Raising a lower bound one Pauli string at a time: 6 electrons in 6 orbitals of oxazole with its C2–H7 bond stretched to 2.35 Å

Oxazole (C₃H₃NO, SMILES c1cocn1, with its heavy atoms numbered from the left), with its C2–H7 bond stretched from 1.07 to 2.35 Å. Bond lengths in Å: C1–C2 1.36; C4–N 1.29. We keep 6 electrons in 6 delocalized RHF/6-31G orbitals, named by their main parts, and freeze the other 30. Filled in the mean field: 1 = π(C4–N) + π(C1–C2), 2 = σ(C2–H7), 3 = π(C4–N) − π(C1–C2). Empty: 4 = σ*(C2–H7), 5 = π*(C4–N) − π*(C1–C2), 6 = π*(C4–N) + π*(C1–C2).

We keep only the states in which each of the orbital pairs (1, 6), (2, 4) and (3, 5) holds one up and one down electron. Each electron is then a qubit, which is 0 in the first orbital of its pair and 1 in the second. Qubits 1, 2 and 3 are the pairs' up electrons, and 4, 5 and 6 their down electrons. Leaving out states can only raise the energy, so a lower bound for these qubits is not one for the whole active space. In Pauli strings, with rounded coefficients in millihartree and without its constant or any very small terms, H is defined as the average of this sum and its image under the exchange of qubits 1 ↔ 4, 2 ↔ 5 and 3 ↔ 6:
−489 Z1 − 15 X2 − 199 Z2 − 275 Z3 − 5 X1X2 + 2 X1Z2 − 15 Z1X2 − 79 X1X3 + 6 X1Z3 − 19 Y1Y3 + 7 Z1X3 − 21 Z1Z3 + 85 X1X4 − 18 X1Z4 + 8 Z1Z4 − 11 X1X5 + 2 X1Z5 − 21 Z1X5 + 72 X1X6 + 8 X1Z6 + 16 Z1X6 − 3 Z1Z6 − 61 X2X3 + 5 X2Z3 + 2 Z2Z3 + 180 X2X5 + 40 X2Z5 + 9 Z2Z5 − 81 X2X6 + 5 X2Z6 − 3 Z2X6 + 2 Z2Z6 + 82 X3X6 − 22 X3Z6 + 11 Z3Z6

E₀ is the lowest eigenvalue of this H. Its energy is linear in the moments, the expectation values of Pauli strings. As H is real, we can take the state to be real, so that strings with an odd number of Y's have moment zero. We also average the state over the exchange, so that a string and its image have the same moment. Minimizing ⟨H⟩ over all values of the moments that meet a chosen set of necessary conditions is a semidefinite program, and gives a lower bound (the moment or sum-of-squares hierarchy, or bootstrap).

The conditions that we impose are:
- Box bounds: every moment is within ±1.
- The square O†O has ⟨O†O⟩ ≥ 0 for every real combination O of the operators in a chosen basis, so that their moment matrix ⟨A†B⟩ is positive semidefinite. The basis can hold 1 and any string on one or two qubits, times i if it has an odd number of Y's. Products follow from X² = Y² = Z² = 1, XY = iZ, YZ = iX and ZX = iY. A moment enters the program when it first appears in H or in a condition, so a larger basis can bring new unknowns. So we test a candidate on the known part of its matrix, leaving out the operators whose products with it are new moments.

This H is small enough to diagonalize, so we do that first. To make a trial state, we take the main kets of the exact lowest state, and optimize and round their amplitudes. This trial state, which we don't normalize, gives an upper bound. Its kets give the qubits in order, with Z = 1 on 0 and Z = −1 on 1.
ψ = 100|000000⟩ − 39|010010⟩ − 15|001001⟩ − 9|100100⟩ + 7|101000⟩ − 7|001100⟩ − 7|100001⟩ + 7|000101⟩ + 6|011011⟩ + 5|001010⟩ + 5|010001⟩ + 4|110110⟩ − 3|010000⟩ − 3|000010⟩ − 3|111010⟩ + 3|011110⟩ + 3|110011⟩ − 3|010111⟩ + 2|101101⟩ + |010100⟩ + |100010⟩
Its energy is U ≈ −1058.459, and its correlation energy, counted from its first ket, is 103. By the gap we mean U minus the lower bound, and by a gain or loss a rise or fall of the lower bound. We also use E₀ to judge our progress and decide when to stop.

We start with these operators in the basis:
Basis: 1, X1, iY1, Z1, X2, iY2, Z2, X3, iY3, Z3, X4, iY4, Z4, X5, iY5, Z5, X6, iY6, Z6
The bound is then −1074.64.

At each step we look for single operators or small groups that would rule out the current minimizer, and shortlist them, mainly by cheap estimates that use ψ. We try each candidate by solving again, and keep the one that raises the bound most per operator. Those that we show or work through are picked afterwards: the winner, and a sample that favours large gains and violations. Choices are made before rounding, and ties or very near ties are broken arbitrarily. Gains, losses and computed bounds follow from the rounded gaps, so a very small gain or loss shows as zero. Moments, matrix entries, weights and other diagnostics are each rounded from unrounded values, so they can disagree in the last digits, or show as zero when small. Numbers are computed in floating point unless they are called proved. Proved bounds are rounded outwards, and the windows between them come from the printed numbers, as do percentages. By the minimizer we mean the optimal moments, taken near their analytic centre if they aren't unique.

If a square averages to −v at the minimizer, forcing it up to zero should raise the bound by about kv²/2, where k is its stiffness. A new operator often gains more than that, since it allows other squares too. One extra solve gives the stiffness of every square: 1/k = gᵀ(∇²Φ)⁻¹g, where g is the gradient of that average with respect to the independent moments, and Φ = −μ Σ log det is the interior-point solver's barrier, summed over the blocks and scalar inequalities, at the central path's point with μ = gap/200.

Step 1. The gap is 16.18. We try 29 candidates, and show 12.
(a) The minimizer has ⟨Z2Z5⟩ = −0.06 (0.99 in ψ), ⟨Z2⟩ = 0.68, ⟨X2X5⟩ = −0.72 and ⟨Y2Y5⟩ = 0.71. For O = X2 + iY2 − iY5 − X2Z5,
⟨O†O⟩ = 4 − 4⟨Z2⟩ − 2⟨Y2Y5⟩ + 2⟨Z2Z5⟩ + 2⟨X2X5⟩ = 4.00 − 2.72 − 1.42 − 0.12 − 1.44 = −1.70, against 0.36 in ψ.
Adding X2Z5 would bring in 8 new moments, and give the enlarged matrix the lowest eigenvalue −0.44, whose eigenvector's square has stiffness 230, which suggests a gain of 22, except that a gain can't exceed the gap. It gains 7.97.
(b) The minimizer has ⟨Z1Z3⟩ = 0.99 (0.92 in ψ) and ⟨X3X6⟩ = −0.40 (−0.31 in ψ; coefficient 82 in ⟨H⟩, counting every term with this moment). For O = X3 + 0.9 iZ1Y3 + 0.4 X6,
⟨O†O⟩ = 1.97 − 1.8⟨Z1Z3⟩ + 0.8⟨X3X6⟩ = 1.970 − 1.782 − 0.320 = −0.132, against 0.072 in ψ.
Adding iZ1Y3 would bring in 4 new moments, and give eigenvalue −0.088 and stiffness 1400, so we expect 5.4. It gains 2.42.
Gains from other candidates: Z1Z6 → 2.12; X2X5 → 7.57; iX2Y5 → 7.72; iY2X5 → 7.72; iY2Z5 → 7.28; iY2Z5 and iZ2Y5 → 7.33; Z2X5 → 7.97; iZ2Y5 → 7.28; Z2Z5 → 3.67; Z3X6 → 3.94.
We keep X2Z5.

The dual solution is a certificate: it writes ⟨H⟩ as the bound plus nonnegative terms, such as weighted squares. A term's slack is its value in ψ, so the slacks add up to the gap and show where the bound, or ψ, falls short. In a tight certificate, an operator's square can therefore have a large weight only if the operator nearly annihilates ψ. A certificate's split into squares isn't unique, so squares that we quote in different places can come from different splits.

Step 2. The gap is 8.21. We try 30 candidates, and show 12.
Terms with most slack, taking at most one from each block: the square of Z6 + Z3 − 0.58 X3 − 1.08 + … with weight 7.1 has 2.9.
(a) The minimizer has ⟨Z1Z3⟩ = 0.99 (0.92 in ψ) and ⟨X3X6⟩ = −0.39 (−0.31 in ψ; coefficient 82 in ⟨H⟩). For O = X3 + 0.9 iZ1Y3 + 0.4 X6,
⟨O†O⟩ = 1.97 − 1.8⟨Z1Z3⟩ + 0.8⟨X3X6⟩ = 1.970 − 1.782 − 0.312 = −0.124, against 0.072 in ψ.
Adding iZ1Y3 would bring in 4 new moments, and give eigenvalue −0.086 and stiffness 1600, so we expect 5.9. It gains 2.25.
(b) The minimizer has ⟨Z3Z6⟩ = 0.61 (0.95 in ψ), ⟨Z3⟩ = 0.89 and ⟨Y3Y6⟩ = 0.34. For O = Z3 + 0.9 Z6 + 0.6 iY3X6 − 1.6,
⟨O†O⟩ = 4.73 + 1.8⟨Z3Z6⟩ + 1.2⟨X3X6⟩ − 6.08⟨Z3⟩ − 1.08⟨Y3Y6⟩ = 4.73 + 1.10 − 0.47 − 5.41 − 0.37 = −0.42, against 0.11 in ψ.
Adding iY3X6 would bring in 4 new moments, and give eigenvalue −0.15 and stiffness 440, so we expect 5.0. It gains 3.68.
Gains from other candidates: iZ1Y6, iZ3Y6 and iZ4Y6 → 4.81; Z1Z6 → 1.40; iZ2Y5 → 0.51; iX3Y6 → 3.66; X3Z6 → 2.82; iY3Z6 → 3.22; Z3X6 and iZ3Y6 → 3.33; Z3Z6 → 1.45; Z4X6 → 1.91; iZ4Y6 → 2.25.
We keep iY3X6.

Step 3. The gap is 4.53. We try 30 candidates, and show 6.
The minimizer has ⟨Z1Z4⟩ = 0.81 (0.96 in ψ) and ⟨Z1⟩ = 0.950. For O = Z1 + Z4 − Z1Z4 − 1,
⟨O†O⟩ = 4 + 4⟨Z1Z4⟩ − 8⟨Z1⟩ = 4.00 + 3.24 − 7.60 = −0.36, against 0.13 in ψ.
Adding Z1Z4 would bring in 5 new moments, and give eigenvalue −0.089 and stiffness 460, so we expect 1.8. It gains 0.56.
Other candidates:
add | lowest eigenvector of the enlarged matrix | eigenvalue −v | eigenvector's square in ψ | k | kv²/2 | gain
iX1Y4 | 0.5 Z4 + 0.4 Z1 + 0.2 iX1Y4 − 0.7 + … | −0.036 | 0.017 | 2600 | 1.7 | 0.92
X1Z4, iY1Z4 | 0.5 X1 − 0.5 X1Z4 + 0.5 iY1 − 0.5 iY1Z4 + … | −0.13 | 0.001 | 320 | 2.7 | 1.27
Z1X4 | 0.8 X4 + 0.5 iY4 − 0.4 Z1X4 − 0.2 iY1 + … | −0.045 | 0.0064 | 2300 | 2.3 | 1.03
iZ1Y4 | 0.8 iY4 + 0.5 X4 − 0.4 iZ1Y4 + 0.2 X1 + … | −0.036 | 0.010 | 2900 | 1.9 | 1.23
Z1Z6 | 0.5 Z1 + 0.5 Z6 − 0.5 Z1Z6 − 0.5 + … | −0.056 | 0.020 | 750 | 1.2 | 0.47
We keep iZ1Y4.

Step 4. The gap is 3.30. We try 29 candidates, and show 9.
add | eigenvector | −v | in ψ | k | kv²/2 | gain
Z1X2 | 0.7 X2 − 0.4 Z1X2 − 0.4 iY5 − 0.3 X2Z5 + … | −0.060 | 0.017 | 1400 | 2.5 | 0.47
Z1Z2 | 0.5 Z1 − 0.5 Z1Z2 + 0.5 Z2 − 0.5 + … | −0.15 | 0.011 | 97 | 1.1 | 0.49
iZ1Y3 | 0.8 X3 + 0.5 iZ1Y3 + 0.3 iY3 + 0.2 X6 + … | −0.019 | 0.010 | 4000 | 0.72 | 0.64
iZ1Y5 | 0.7 iY5 + 0.5 X5 − 0.4 iZ1Y5 + 0.3 X2 + … | −0.054 | 0.016 | 680 | 1.0 | 0.43
Z1Z5 | 0.5 Z1Z5 − 0.5 Z1 − 0.5 Z5 + 0.5 + … | −0.17 | 0.012 | 89 | 1.3 | 0.49
iX2Y5 | 0.4 iX2Y5 + 0.3 Z5 + 0.3 Z1 − 0.8 + … | −0.065 | 0.019 | 1200 | 2.5 | 0.61
Z2Z6 | 0.5 Z2Z6 − 0.5 Z6 − 0.5 Z2 + 0.5 + … | −0.082 | 0.026 | 57 | 0.19 | 0.16
iY3Z6 | 0.7 X6 + 0.6 iY6 − 0.2 iY3Z6 + 0.1 X1 + … | −0.0031 | 0.0029 | 170000 | 0.82 | 0.37
iZ4Y5 | 0.7 iY5 + 0.5 X5 − 0.4 iZ4Y5 + 0.3 X2 + … | −0.047 | 0.015 | 780 | 0.86 | 0.43
We keep iZ1Y3.

Step 5. The gap is 2.662. We try 29 candidates, and show 8.
Terms with most slack: the square of iY1 + 0.98 X1 + 0.71 X3 + 0.64 iY3 + … with weight 63 has 1.1.
The minimizer has ⟨Z1Z2⟩ = 0.52 (0.71 in ψ), ⟨Z1⟩ = 0.96, ⟨Z2⟩ = 0.723 and ⟨X2X5⟩ = −0.67. For O = Z5 + 0.8 Z4 + 0.6 iX2Y5 − 1.4,
⟨O†O⟩ = 3.96 + 1.6⟨Z1Z2⟩ + 1.2⟨X2X5⟩ − 2.8⟨Z2⟩ − 2.24⟨Z1⟩ = 3.960 + 0.832 − 0.804 − 2.024 − 2.150 = −0.186, against 0.077 in ψ.
Adding iX2Y5 would bring in 7 new moments, and give eigenvalue −0.067 and stiffness 420, so we expect 0.94. It gains 0.489.
Gains from other candidates: X1Z2 and iY1Z2 → 0.324; Z1Z2 → 0.386; Z1X5 → 0.336; Z1Z5 → 0.409; iY1X6 → 0.415; iY2X5 → 0.349; Z4Z5 → 0.341.
We keep iX2Y5.

Step 6. The gap is 2.173. We try 29 candidates, and show 7.
add | eigenvector | −v | in ψ | k | kv²/2 | gain
iY2Z5 | 0.5 iY2Z5 + 0.5 X2Z5 + 0.4 Z1 − 0.4 Z4 + … | −0.025 | 0.014 | 560 | 0.18 | 0.222
iX3Y6, Y3Y6 | 0.5 Y3Y6 − 0.4 Z3 − 0.4 Z6 + 0.5 + … | −0.022 | 0.0034 | 5500 | 1.3 | 0.383
X3Z6 | 0.7 X3 + 0.5 iY3 − 0.4 iY6 − 0.3 X3Z6 + … | −0.017 | 0.0031 | 10000 | 1.4 | 0.464
Y3Y6 | 0.5 iY3X6 + 0.5 Z3 − 0.3 Y3Y6 − 0.6 + … | −0.0077 | 0.010 | 5100 | 0.15 | 0.191
iZ3Y6 | 0.6 iY6 + 0.5 X6 + 0.5 X3 − 0.3 iZ3Y6 + … | −0.0082 | 0.0045 | 20000 | 0.67 | 0.600
Z3Z6 | 0.5 Z3 − 0.5 Z3Z6 + 0.4 Z6 − 0.5 + … | −0.044 | 0.0025 | 1500 | 1.5 | 0.348
iX4Y6 | 0.4 Z6 + 0.4 Z3 − 0.08 iX4Y6 − 0.7 + … | −0.0056 | 0.010 | 23000 | 0.36 | 0.138
We keep iZ3Y6. The new certificate has iZ3Y6 in the square of X3 + 0.81 iY3 + 0.19 X6 − 0.18 iZ3Y6 + …, with weight 114.

Step 7. The gap is 1.573. We try 29 candidates, and show 10.
add | eigenvector | −v | in ψ | k | kv²/2 | gain
iY1X4 | 0.5 X2 − 0.5 Z1 − 0.4 X2Z5 − 0.1 iY1X4 + … | −0.0048 | 0.010 | 4700 | 0.054 | 0.057
Z1Z5 | 0.6 X2 − 0.4 X2Z5 + 0.4 Z1Z5 − 0.3 iY5 + … | −0.016 | 0.0070 | 1800 | 0.23 | 0.210
iY1X6 | 0.5 X2 − 0.4 Z1 − 0.4 X2Z5 − 0.1 iY1X6 + … | −0.0063 | 0.0077 | 6200 | 0.12 | 0.114
iX2Y3 | 0.5 Z5 + 0.5 iX2Y5 + 0.06 iX2Y3 − 0.6 + … | −0.0031 | 0.0065 | 9400 | 0.045 | 0.080
iY2Z5 | 0.5 iY2Z5 + 0.5 X2Z5 + 0.4 Z1 − 0.3 Z4 + … | −0.023 | 0.013 | 730 | 0.19 | 0.219
X2Z6 | 0.6 X2 − 0.4 iY5 − 0.3 X2Z5 − 0.2 X2Z6 + … | −0.0045 | 0.0069 | 8600 | 0.087 | 0.064
iZ2Y6 | 0.6 X2 − 0.4 X6 + 0.4 iY2 + 0.09 iZ2Y6 + … | −0.0039 | 0.0038 | 15000 | 0.11 | 0.246
X3X5 | 0.6 Z5 + 0.4 iX2Y5 + 0.08 X3X5 − 0.7 + … | −0.0053 | 0.0059 | 4200 | 0.059 | 0.110
iY3Z5 | 0.5 X2 + 0.4 X5 − 0.4 X2Z5 + 0.1 iY3Z5 + … | −0.0066 | 0.0046 | 11000 | 0.24 | 0.262
X3Z6 | 0.7 iY6 + 0.4 X6 + 0.4 X3Z6 − 0.3 X3 + … | −0.0012 | 0.0026 | 5900 | 0.004 | 0.020
We keep iY3Z5.

Step 8. The gap is 1.311. We try 29 candidates, and show 8.
add | eigenvector | −v | in ψ | k | kv²/2 | gain
iZ1Y6 | 0.8 X6 + 0.4 iZ1Y6 + 0.3 iY6 + 0.2 iY4 + … | −0.0084 | 0.0079 | 440 | 0.016 | 0.053
iZ2Y3 | 0.6 X2 + 0.4 iZ2Y3 + 0.4 X5 − 0.4 iY3Z5 + … | −0.028 | 0.0055 | 1300 | 0.51 | 0.164
X2X5 | 0.5 X5 + 0.5 X2 − 0.3 X2X5 − 0.4 + … | −0.0011 | 0.0036 | 39000 | 0.024 | 0.030
iY2Z5 | 0.6 iY2Z5 − 0.5 iY3 − 0.4 X3 − 0.3 iY2 + … | −0.051 | 0.0086 | 380 | 0.49 | 0.157
iZ2Y5 | 0.5 iY6 − 0.5 iZ2Y5 + 0.5 X6 + 0.3 iY5 + … | −0.040 | 0.0056 | 690 | 0.55 | 0.145
Z2Z5 | 0.5 Z5 + 0.5 iX2Y5 − 0.3 Z2Z5 − 0.3 X2Z5 + … | −0.0049 | 0.0038 | 3900 | 0.047 | 0.144
Z2X6, iZ2Y6 | 0.6 iY5 + 0.4 X5 − 0.4 iZ2Y6 − 0.4 Z2X6 + … | −0.017 | 0.021 | 730 | 0.11 | 0.073
iZ2Y6, iZ5Y6 | 0.5 X5 − 0.4 iZ2Y6 + 0.4 iY5 + 0.4 iZ5Y6 + … | −0.025 | 0.0063 | 910 | 0.28 | 0.163
We keep iZ2Y3.

Step 9. The gap is 1.147. We try 29 candidates, and show 10.
Terms with most slack: the square of X1 + 0.98 iY1 + 0.36 X3 + 0.36 iY3 + … with weight 139 has 0.44.
add | eigenvector | −v | in ψ | k | kv²/2 | gain
Y1Y3, iX1Y6, iY1X6 | 0.5 Z1 − 0.5 iX1Y6 − 0.5 Z6 + 0.5 iY1X6 + … | −0.017 | 0.0041 | 220 | 0.032 | 0.056
iY1Z3 | 0.6 X1 − 0.5 X3 − 0.4 iZ1Y3 + 0.3 iY1Z3 + … | −0.0014 | 0.0019 | 7700 | 0.008 | 0.033
Z1X5 | 0.6 iY5 + 0.6 X5 + 0.3 X2Z5 − 0.1 Z1X5 + … | −0.0012 | 0.0031 | 9700 | 0.007 | 0.014
iZ1Y6 | 0.8 X6 + 0.4 iZ1Y6 + 0.3 iY6 + 0.2 iY4 + … | −0.0089 | 0.0082 | 510 | 0.020 | 0.041
Z2Z5 | 0.5 Z5 + 0.5 iX2Y5 − 0.4 X2Z5 − 0.3 Z2Z5 + … | −0.0013 | 0.0025 | 4100 | 0.003 | 0.034
X3Z4 | 0.7 iY3 + 0.4 X3 + 0.3 X4 + 0.3 X3Z4 + … | −0.0039 | 0.0059 | 990 | 0.008 | 0.020
iY3Z4 | 0.8 X3 + 0.4 iY3Z4 + 0.4 iY3 + 0.2 iY1 + … | −0.0082 | 0.0080 | 490 | 0.016 | 0.034
iZ3Y4 | 0.8 X4 + 0.5 iY4 + 0.2 iZ3Y4 + 0.2 iY6 + … | −0.0044 | 0.0047 | 1700 | 0.016 | 0.046
iY3Z6 | 0.5 iY3Z6 − 0.4 iY3 + 0.4 iZ3Y6 − 0.3 X3 + … | −0.0035 | 0.0062 | 2000 | 0.012 | 0.041
Z3X6 | 0.6 Z3X6 + 0.4 iZ3Y6 − 0.4 X6 − 0.4 iY6 + … | −0.0045 | 0.0029 | 1500 | 0.015 | 0.043
We keep iZ3Y4.

Step 10. The gap is 1.101. We try 29 candidates, and show 6.
add | eigenvector | −v | in ψ | k | kv²/2 | gain
iY1Z3 | 0.5 iZ1Y3 − 0.4 X1 + 0.3 X3 − 0.3 iY1Z3 + … | −0.0030 | 0.0034 | 1500 | 0.007 | 0.058
Z1X4 | 0.6 iZ1Y4 + 0.6 Z1X4 − 0.3 iY4 − 0.3 X4 + … | −0.0066 | 0.0041 | 460 | 0.010 | 0.026
iY3Z4 | 0.6 iY1 + 0.5 X1 + 0.4 iY3Z4 + 0.2 iZ3Y4 + … | −0.0029 | 0.0021 | 2500 | 0.011 | 0.022
iY3X5 | 0.5 Z5 + 0.4 iX2Y5 − 0.06 iY3X5 − 0.5 + … | −0.0020 | 0.0021 | 5900 | 0.012 | 0.034
X3X6 | 0.4 X3X6 + 0.4 X3 + 0.4 iY3X6 + 0.4 X6 + … | −0.0079 | 0.0053 | 140 | 0.004 | 0.052
iX3Y6 | 0.4 X3 + 0.4 iY3 − 0.4 iY6 − 0.3 iX3Y6 + … | −0.0031 | 0.0036 | 2000 | 0.010 | 0.057
We keep iY1Z3. The new certificate has iY1Z3 in the square of X1 + 0.89 iY1 + 0.65 iY3 + 0.17 iY1Z3 + …, with weight 75.

Step 11. The gap is 1.043. We try 29 candidates, and show 8.
add | eigenvector | −v | in ψ | k | kv²/2 | gain
iY1Z4 | 0.4 iY1Z4 + 0.4 iY5 + 0.4 iZ1Y4 + 0.3 X5 + … | −0.0041 | 0.0010 | 510 | 0.004 | 0.009
Z1X4 | 0.6 Z1X4 + 0.5 iZ1Y4 − 0.4 X4 − 0.4 iY4 + … | −0.0045 | 0.0021 | 350 | 0.004 | 0.016
X3X5 | 0.5 Z5 − 0.4 iY5 + 0.05 X3X5 − 0.4 + … | −0.00084 | 0.0015 | 21000 | 0.007 | 0.017
X3X6 | 0.5 X3 + 0.4 iY3 + 0.4 X3X6 + 0.3 X6 + … | −0.0051 | 0.0019 | 1600 | 0.021 | 0.054
iX3Y6 | 0.4 X3 + 0.4 iY3 − 0.3 iY6 − 0.2 iX3Y6 + … | −0.0025 | 0.0019 | 1200 | 0.004 | 0.051
Z3X6 | 0.6 Z3X6 − 0.5 X6 + 0.4 iZ3Y6 − 0.4 iY6 + … | −0.0038 | 0.0017 | 2100 | 0.015 | 0.041
Z3Z6 | 0.5 Z3 − 0.4 Z3Z6 + 0.3 Z6 − 0.4 + … | −0.0029 | 0.0013 | 3300 | 0.014 | 0.044
iZ5Y6 | 0.7 X2 − 0.4 X2Z5 + 0.4 X5 + 0.04 iZ5Y6 + … | −0.00043 | 0.0010 | 150000 | 0.014 | 0.017
We keep X3X6.

Step 12. The gap is 0.989. We try 29 candidates, and show 9.
add | eigenvector | −v | in ψ | k | kv²/2 | gain
X1Z2 | 0.6 X5 + 0.5 X2 + 0.3 iY5 − 0.03 X1Z2 + … | −0.00022 | 0.0015 | 200000 | 0.005 | 0.010
iX1Y3, iY1X3 | 0.5 X2 − 0.5 Z1 − 0.4 X2Z5 + 0.3 X5 + … | −0.0027 | 0.0020 | 4900 | 0.018 | 0.039
X1Z4 | 0.6 iY4 − 0.5 X1 + 0.4 X1Z4 − 0.3 iZ1Y4 + … | −0.0024 | 0.0019 | 3800 | 0.011 | 0.023
Z1X4 | 0.6 Z1X4 + 0.5 iZ1Y4 − 0.4 X4 − 0.4 iY4 + … | −0.0041 | 0.0025 | 1100 | 0.009 | 0.026
Z2Z4 | 0.6 X5 + 0.5 iY5 + 0.4 X2 + 0.2 Z2Z4 + … | −0.0016 | 0.0025 | 4400 | 0.006 | 0.014
iY2Z5 | 0.6 iY2Z5 + 0.5 X2Z5 − 0.4 X5 + 0.2 X3 + … | −0.0031 | 0.0041 | 1800 | 0.009 | 0.029
X3Z5 | 0.4 X3X6 − 0.4 X3Z5 − 0.4 iY3Z5 + 0.4 iY3X6 + … | −0.021 | 0.011 | 3.7 | 0.001 | 0.003
iY3X5 | 0.5 Z5 − 0.4 X2Z5 − 0.06 iY3X5 − 0.5 + … | −0.0018 | 0.0016 | 5900 | 0.010 | 0.031
X3Z6 | 0.5 X3Z6 + 0.4 iX2Y5 + 0.4 Z5 + 0.3 Z2 + … | −0.021 | 0.0049 | 7.4 | 0.002 | 0.021
We keep iY3X5.

With 12 operators added, the bound is −1059.417 and the gap is 0.958. We stop here, because little is left to gain in this way.

Putting every allowed operator into the basis would leave a gap of 0.666.

The sum-of-squares certificate for the conditions that we chose, rounded to rational numbers and verified in exact arithmetic, proves E₀ ≥ −1059.417. These are some of its main squares:
weight | operator | slack
249 | X1 + 0.87 iY1 − 0.21 X3 + 0.17 X4 + … | 0.29
139 | X3 + 0.92 iY3 + 0.34 X6 − 0.24 X5 + … | 0.28
98 | X5 + 0.73 iY5 + 0.67 X2 + 0.16 + … | 0.25
16 | X2Z5 − 0.94 X2 + 0.83 iY5 − 0.43 Z5 + … | 0.06
11 | X4 + 0.79 iY4 + 0.56 iY6 − 0.44 iY3 + … | 0.06
5.0 | X6 + 0.94 iY6 − 0.34 iY3 − 0.16 iY1Z3 + … | 0.02
To see why X1 and iY1 go together, note that X1|000000⟩ = −iY1|000000⟩. So this ket of ψ is annihilated by X1 + iY1. Its square averages to 0.072 in ψ, against 1.0 for X1 alone.
Note that X3|000000⟩ = −iY3|000000⟩. So this ket of ψ is annihilated by X3 + iY3. Its square averages to 0.13 in ψ, against 1.0 for X3 alone.
Note that X5|000000⟩ = −iY5|000000⟩. So this ket of ψ is annihilated by X5 + iY5. Its square averages to 0.54 in ψ, against 1.0 for X5 alone.

With the trial state, we have proved −1059.417 ≤ E₀ ≤ −1058.458, a window of 0.959, or 0.93% of ψ's correlation energy. Our earlier diagonalization gave E₀ ≈ −1059.124, so the lower bound is off by 0.293 and the upper by 0.666.